Free energy of the three-state Potts antiferromagnet on a two-dimensional net with coordination 4 and 8

The infinite net has sites A, B and C in each cell (x,y). The bonds are A–B, A–B(0,−1), A–B(0,1), A–C(−1,0), B–B(0,1), B–C, B–C(0,−1), B–C(0,1) and their translates, where a bare letter means cell 0. Each site has one of the colours a, b, c, and δᵢⱼ is 1 for equal colours and 0 otherwise. The Boltzmann weight has a factor (1/2)^δᵢⱼ for each bond. Z sums these weights on a box of N sites with free boundaries. Bound p = lim (ln Z)/N, which is −βf per site.

Bounds are rounded outwards (lower ones down, upper ones up). Gaps and percentages come from the printed numbers.

The best product state found is uniform. By Gibbs–Bogoliubov, p is at least any state's entropy plus its mean log weight, here ln 3 + (8/9) ln(1/2), so p ≥ 0.4824.

Order the sites by y, then x, then letter, and write the weight as a product of one factor W per site, which depends on that site and on a few earlier ones, its shield. Summing over the last site turns its W into a number R(shield), and so on backwards, so each site multiplies Z by between min R and max R. Moving a positive factor from some sites in one W to their translates in another leaves p unchanged, and can make R more even. Each site is numbered 0, and its shield 1, 2, … is the first k of its list, but always includes those before the semicolon, with which it interacts.
A: C(−1,0), B(0,−1); A(0,−1), C(0,−1), B(1,−1), B(−1,0), A(1,−1), C(1,−1)
B: A, C(0,−1), B(0,−1), A(0,−1); B(1,−1), B(−1,0), A(1,−1), C(1,−1)
C: B, B(0,−1); B(1,−1), A, A(1,−1), C(1,−1), B(−1,0), B(2,−1)
Shield states are listed up to permuting the colours.

With nothing moved, only the sites that interact with site 0 matter.
A: W = (1/2)^(δ₀₁ + δ₀₂), so R(aa) = 1/4 + 2 = 9/4, R(ab) = 2×1/2 + 1 = 2.
B: W = (1/2)^(δ₀₁ + δ₀₂ + δ₀₃ + δ₀₄), so R(aaaa) = 1/16 + 2 = 33/16, R(aaab) = R(aaba) = R(abaa) = R(abbb) = 1/8 + 1/2 + 1 = 13/8, R(aabb) = R(abab) = R(abba) = 2×1/4 + 1 = 3/2, and otherwise R = 5/4.
C: W = (1/2)^(δ₀₁ + δ₀₂), so R(aa) = 1/4 + 2 = 9/4, R(ab) = 2×1/2 + 1 = 2.
Hence 2 × 5/4 × 2 ≤ e^(3p) ≤ 9/4 × 33/16 × 9/4, and 0.536 ≤ p ≤ 0.782.

At k = 2, move factors from 1,3 of B to 0,2 of A; 3,4 of B to 0,1 of B and 1,2 of C to 0,3 of B.
A: W = (1/2)^(δ₀₁ + δ₀₂) · (10/9)^δ₀₂, so R(aa) = 5/18 + 2 = 41/18, R(ab) = 1/2 + 5/9 + 1 = 37/18.
B: W = (1/2)^(δ₀₁ + δ₀₂ + δ₀₃ + δ₀₄) · (9/10)^δ₁₃ · (9/8)^(δ₀₁ − δ₃₄) · (8/7)^δ₀₃, so R(aaaa) = 233/140, R(aaab) = 837/560, R(aaba) = 9/64 + 4/7 + 1 = 767/448, R(aabb) = 39/28, R(aabc) = R(abca) = 303/224, R(abaa) = 93/70, R(abab) = 99/70, R(abac) = 81/280 + 2×9/20 = 333/280, R(abba) = 351/224, R(abbb) = 191/126, R(abbc) = 151/112, R(abcb) = 155/112, R(abcc) = 151/126.
C: W = (1/2)^(δ₀₁ + δ₀₂) · (7/8)^δ₁₂, so R(aa) = 7/32 + 2×7/8 = 63/32, R(ab) = 2×1/2 + 1 = 2.
Hence 37/18 × 333/280 × 63/32 ≤ e^(3p) ≤ 41/18 × 767/448 × 2, and 0.523 ≤ p ≤ 0.685.

At k = 3, move factors from 1,2 of A to 0,3 of C; 1,3 of B to 0,2 of A; 1,4 of B to 0,3 of A; 3,4 of B to 0,1 of B and 1,2 of C to 0,3 of B.
A: W = (1/2)^(δ₀₁ + δ₀₂) · (10/11)^(−δ₀₂ + δ₁₂) · (9/8)^δ₀₃, so R(aaa) = 9/32 + 2×10/11 = 739/352, R(aab) = 1/4 + 45/44 + 10/11 = 24/11, R(aba) = 9/16 + 11/20 + 1 = 169/80, R(abb) = 1/2 + 99/160 + 1 = 339/160, R(abc) = 1/2 + 11/20 + 9/8 = 87/40.
B: W = (1/2)^(δ₀₁ + δ₀₂ + δ₀₃ + δ₀₄) · (10/11)^δ₁₃ · (8/9)^(−δ₀₁ − δ₀₃ + δ₁₄ + δ₃₄), so R(aaaa) = 1.493, R(aaab) = 1.507, R(aaba) = R(abbb) = 0.125 + 0.500 + 0.889 = 1.514, R(aabb) = R(abba) = 1.389, R(aabc) = R(abbc) = 1.344, R(abaa) = 0.114 + 0.359 + 0.718 = 1.191, R(abab) = 1.424, R(abac) = 1.197, R(abca) = R(abcc) = 1.194, R(abcb) = 1.375.
C: W = (1/2)^(δ₀₁ + δ₀₂) · (11/10)^δ₀₃ · (8/9)^δ₁₂, so R(aaa) = 11/45 + 2×8/9 = 91/45, R(aab) = 2/9 + 44/45 + 8/9 = 94/45, R(aba) = R(abb) = 11/20 + 1/2 + 1 = 41/20, R(abc) = 2×1/2 + 11/10 = 21/10.
Hence, rounding outwards, 739/352 × 1.191 × 91/45 ≤ e^(3p) ≤ 24/11 × 1.514 × 21/10, and 0.540 ≤ p ≤ 0.646.

At k = 5, move factors from 1,2 of B to 0,4 of A; 1,3 of B to 0,2 of A; 1,4 of B to 0,3 of A; 3,4 of B to 0,1 of B; 2,3 of B to 0,1 of C; 2,4 of B to 0,4 of C and 1,2 of C to 0,3 of B.
A: W = (1/2)^(δ₀₁ + δ₀₂) · (12/11)^(δ₀₃ + δ₀₄) · (13/12)^δ₀₂. The 41 sums run from R(ababa) = 0.545 + 0.591 + 1 = 2.136 to R(aabba) = 0.271 + 1.190 + 1 = 2.461.
B: W = (1/2)^(δ₀₁ + δ₀₂ + δ₀₃ + δ₀₄) · (11/12)^(δ₁₂ + δ₁₄) · (12/13)^δ₁₃ · (11/10)^(δ₀₁ + δ₀₃ − δ₂₃ − δ₃₄) · (9/10)^δ₂₄. The 41 sums run from R(aaaaa) = 0.0436 + 2×0.5769 ≈ 1.197 to R(aabba) = 2×0.2292 + 0.8333 ≈ 1.292.
C: W = (1/2)^(δ₀₁ + δ₀₂) · (11/10)^(δ₀₁ − δ₁₂) · (10/9)^δ₀₄. The 41 sums run from R(aaaaa) = 5/18 + 2×10/11 = 415/198 to R(aaaba) = 1/4 + 100/99 + 10/11 = 859/396.
Hence, rounding outwards, 2.136 × 1.197 × 415/198 ≤ e^(3p) ≤ 2.461 × 1.292 × 859/396, and 0.559 ≤ p ≤ 0.644.

Next, arbitrary moved factors are optimized for each side separately, the lower one by a local search. The upper bound is then the Markov entropy decomposition, which replaces the entropy per site by that of a site given its shield. Gaps are relative to Δ = p − 0.4825, the gain over uniformly random states, which is 0.115 at the midpoint of the best bounds.
k | shield states | p ≥ | p ≤ | gap/Δ | time
2 | 18 | 0.546 | 0.679 | 116% | 0.09 s
3 | 24 | 0.559 | 0.632 | 63% | 0.09 s
4 | 42 | 0.587 | 0.609 | 19% | 0.09 s
5 | 123 | 0.587 | 0.605 | 16% | 0.1 s
6 | 366 | 0.5941 | 0.6015 | 6.4% | 0.2 s
7 | 1,095 | 0.5953 | 0.6006 | 4.6% | 0.9 s
8 | 3,282 | 0.5961 | 0.5993 | 2.8% | 8 s

Adding C(0,−1) for A and A for C at k = 4 divides the gap by 3.3, while adding B(1,−1) for A, B(1,−1) for B and A(1,−1) for C at k = 5 removes 18% of it. The Bethe approximation, 0.6124, lies 11% of Δ above the best upper bound. At k = 6, the upper bound is 0.782 with nothing moved, no better with one-site factors, 0.6110 with pairs, 0.6018 with triples and 0.6015 with four-site factors, as with all factors.

The local distribution that attains the k = 8 upper bound has, uncertified, ⟨δᵢⱼ⟩ = 0.215, against 0.333 in the product state. With the weight (1/2)^(δᵢⱼ) changed to w^(δᵢⱼ), w = 5/11 gives p ≤ 0.5465 and w = 11/20 gives p ≤ 0.6556. As p is convex in ln w, with slope (8/3)⟨δᵢⱼ⟩, chords to p ≥ 0.5961 prove 0.195 ≤ ⟨δᵢⱼ⟩ ≤ 0.235, averaged over bonds. For the entropy s = p − (8/3)⟨δᵢⱼ⟩ ln(1/2) that means 0.956 ≤ s ≤ 1.034, out of ln 3 = 1.099.